Order of two Bloch levels at k = (0, 1, 0) in a base-centred orthorhombic lattice with space group Ama2

A particle in the infinite continuum has H = −∇² + V, with

V = −0.4 C₁ − 0.6 C₂ + 0.5 C₃
C₁ = cos y cos z
C₂ = cos y sin z
C₃ = sin x sin y cos z

The coordinates are the phases bᵢ·r of the conventional cell's reciprocal basis, so ∇² = ∂x² + 0.75∂y² + 1.25∂z², with energies in units of ħ²b₁²/2m. Reciprocal vectors G = (h, j, l) have integer entries with j + l even, and |G|² = h² + 0.75j² + 1.25l².

At Bloch vector k = (0, 1, 0), sector A is even under (x, y, z) → (−x, −y, z) and (−x + π, y, z). Sector B is even under (−x + π, y, z), and odd under (−x, −y, z). Bound their lowest levels, E_A and E_B, and Δ = E_B − E_A.

Bounds are rounded outwards (lower ones down, upper ones up). Percentages and bounds on Δ come from the printed numbers.

Term by term V ≥ −(0.4×1 + 0.6×1 + 0.5×1) = −1.5, and subdividing the cell proves V ≥ v = −0.792.

Sector A has symmetrized waves of kinetic energy 0.75, 1.25, 1.25, …, of which nine are needed.

function | kinetic energy t | mean square
f₁ = cos y | 0.75 | 1/2
f₂ = cos z | 1.25 | 1/2
f₃ = sin z | 1.25 | 1/2
f₄ = cos 2y cos z | 4.25 | 1/4
f₅ = cos 2y sin z | 4.25 | 1/4
f₆ = sin x sin 2y cos z | 5.25 | 1/8
f₇ = cos y cos 2z | 5.75 | 1/4
f₈ = cos y sin 2z | 5.75 | 1/4
f₉ = sin x sin y sin 2z | 6.75 | 1/8

C₁f₁ = (1/2) f₂ + (1/2) f₄
C₂f₁ = (1/2) f₃ + (1/2) f₅
C₃f₁ = (1/2) f₆
Vf₁ = −0.2 f₂ − 0.3 f₃ − 0.2 f₄ − 0.3 f₅ + 0.25 f₆
C₁f₃ = (1/2) f₈
C₂f₃ = (1/2) f₁ − (1/2) f₇
C₃f₃ = (1/2) f₉
Vf₃ = −0.3 f₁ + 0.3 f₇ − 0.2 f₈ + 0.25 f₉

So f₁ has energy θ = 0.75, and squared couplings (after normalization) w₂ = 0.2² = 0.04, w₃ = 0.3² = 0.09, w₄ = 0.2²/2 = 0.02, w₅ = 0.3²/2 = 0.045 and w₆ = 0.25²/4 = 0.015625. Orthogonal to f₁ and f₃, H ≥ t + v ≥ 1.25 − 0.792 = 0.458. So E = 0.325 is a lower bound if the Schur complement of H − E on f₁ and f₃ is nonnegative. Each other function lowers that by at most the product of its couplings over t + v − E, which leaves 1/2 × [[a, b], [b, c]], with
a = 0.425 − 0.04/0.133 − 0.065/3.133 − 0.015625/4.133 ≥ 0.0997
c = 0.925 − 0.065/4.633 − 0.015625/5.633 ≥ 0.9081
b = −0.3
As a > 0 and ac ≥ b², E_A ≥ 0.325. From above, f₁ + u f₃ has energy (0.75 − 0.6 u + 1.25 u²)/(1 + u²), and u = 0.47 gives E_A ≤ 0.610.

Sector B starts at t = 0.75, 1.75, 2.25, …, of which eleven are needed.

function | t | mean square
g₁ = sin y | 0.75 | 1/2
g₂ = sin x cos y | 1.75 | 1/4
g₃ = sin x cos z | 2.25 | 1/4
g₄ = sin 2y sin z | 4.25 | 1/4
g₅ = sin 2y cos z | 4.25 | 1/4
g₆ = cos 2x sin y | 4.75 | 1/4
g₇ = sin x cos 2y cos z | 5.25 | 1/8
g₈ = sin y cos 2z | 5.75 | 1/4
g₉ = sin x cos y sin 2z | 6.75 | 1/8
g₁₀ = sin x cos y cos 2z | 6.75 | 1/8
g₁₁ = cos 2x sin y cos 2z | 9.75 | 1/8

C₁g₁ = (1/2) g₅
C₂g₁ = (1/2) g₄
C₃g₁ = (1/2) g₃ − (1/2) g₇
Vg₁ = 0.25 g₃ − 0.3 g₄ − 0.2 g₅ − 0.25 g₇
C₁g₃ = (1/2) g₂ + (1/2) g₁₀
C₂g₃ = (1/2) g₉
C₃g₃ = (1/4) g₁ − (1/4) g₆ + (1/4) g₈ − (1/4) g₁₁
Vg₃ = 0.125 g₁ − 0.2 g₂ − 0.125 g₆ + 0.125 g₈ − 0.3 g₉ − 0.2 g₁₀ − 0.125 g₁₁

Here θ = 0.75, and w₃ = 0.25²/2 = 0.03125, w₄ = 0.3²/2 = 0.045, w₅ = 0.2²/2 = 0.02 and w₇ = 0.25²/4 = 0.015625. Keeping g₁ and g₃, with E = 0.6995 below 1.75 − 0.792:
a = 0.0505 − 0.065/2.7585 − 0.015625/3.7585 ≥ 0.02277
c = 0.77525 − 0.02/0.2585 − 0.0078125/3.2585 − 0.0078125/4.2585 − 0.0325/5.2585 − (1/256)/8.2585 ≥ 0.68699
b = 0.125
As a > 0 and ac ≥ b², E_B ≥ 0.6995. From above, g₁ + u g₃ has energy (0.75 + 0.25 u + 1.125 u²)/(1 + 0.5 u²), and u = −0.16 gives E_B ≤ 0.7295.

So far 0.0895 ≤ Δ ≤ 0.4045, which already puts A lower. Now let P project on a sector's n functions of least kinetic energy, listed above or not. Ritz's upper bound ignores the rest. Schur's lower bound keeps the couplings to them, but lowers V to −0.792 among them. Aronszajn's lowers W = V + 0.792 ≥ 0 to WP(PWP)⁻¹PW, and also bounds the second level, which Temple's inequality needs.

sector | n | Ritz (upper) | Schur | Aronszajn | Temple | (upper − best lower)/splitting | time
A | 1 | 0.75 | 0.20 | 0.31 | no bound | 263% | 4 ms
A | 3 | 0.562 | 0.531 | 0.533 | 0.332 | 17% | 4 ms
A | 7 | 0.5461 | 0.5382 | 0.5385 | 0.4947 | 4.5% | 4 ms
A | 16 | 0.539458 | 0.539415 | 0.539416 | 0.538839 | 0.025% | 5 ms
A | 37 | 0.5394203 | 0.5394189 | 0.5394189 | 0.5393911 | 0.00084% | 7 ms
B | 1 | 0.750 | 0.682 | 0.687 | 0.212 | 38% | 4 ms
B | 4 | 0.729 | 0.701 | 0.702 | 0.628 | 16% | 4 ms
B | 9 | 0.70728 | 0.70690 | 0.70691 | 0.70478 | 0.22% | 4 ms
B | 20 | 0.706979 | 0.706947 | 0.706947 | 0.706573 | 0.019% | 5 ms
B | 44 | 0.70694923 | 0.70694919 | 0.70694919 | 0.70694849 | 2.4×10⁻⁵% | 8 ms

Hence 0.16752889 ≤ Δ ≤ 0.16753033, and A is lower. Among all the levels at this k (uncertified), E_A is band 1 and E_B is band 2.

First-order perturbation theory gives Δ = 0, missing the splitting. Second order gives 0.75 − 0.13/0.5 − 0.065/3.5 − 0.015625/4.5 ≈ 0.46796 for A, which is provably too low, by about 43% of |Δ|. For B it gives 0.75 − 0.03125/1.5 − 0.065/3.5 − 0.015625/4.5 ≈ 0.70712, which is provably too high, by about 0.10% of |Δ|.

Against E_A ≈ 0.53942, at n = 7 the Ritz value, 0.54601, is 0.00659 too high and the Schur bound, 0.53824, is 0.00118 too low. The omitted part of the state has mean kinetic energy 5.6 and mean potential −0.06 (uncertified), where the bound assumes −0.792. Giving every omitted function the least of their kinetic energies, 5.25, makes the Schur bound 0.53752, which multiplies its error by 1.6. Using the floor −1.5 instead makes the Schur bound 0.53667, which multiplies its error by 2.3.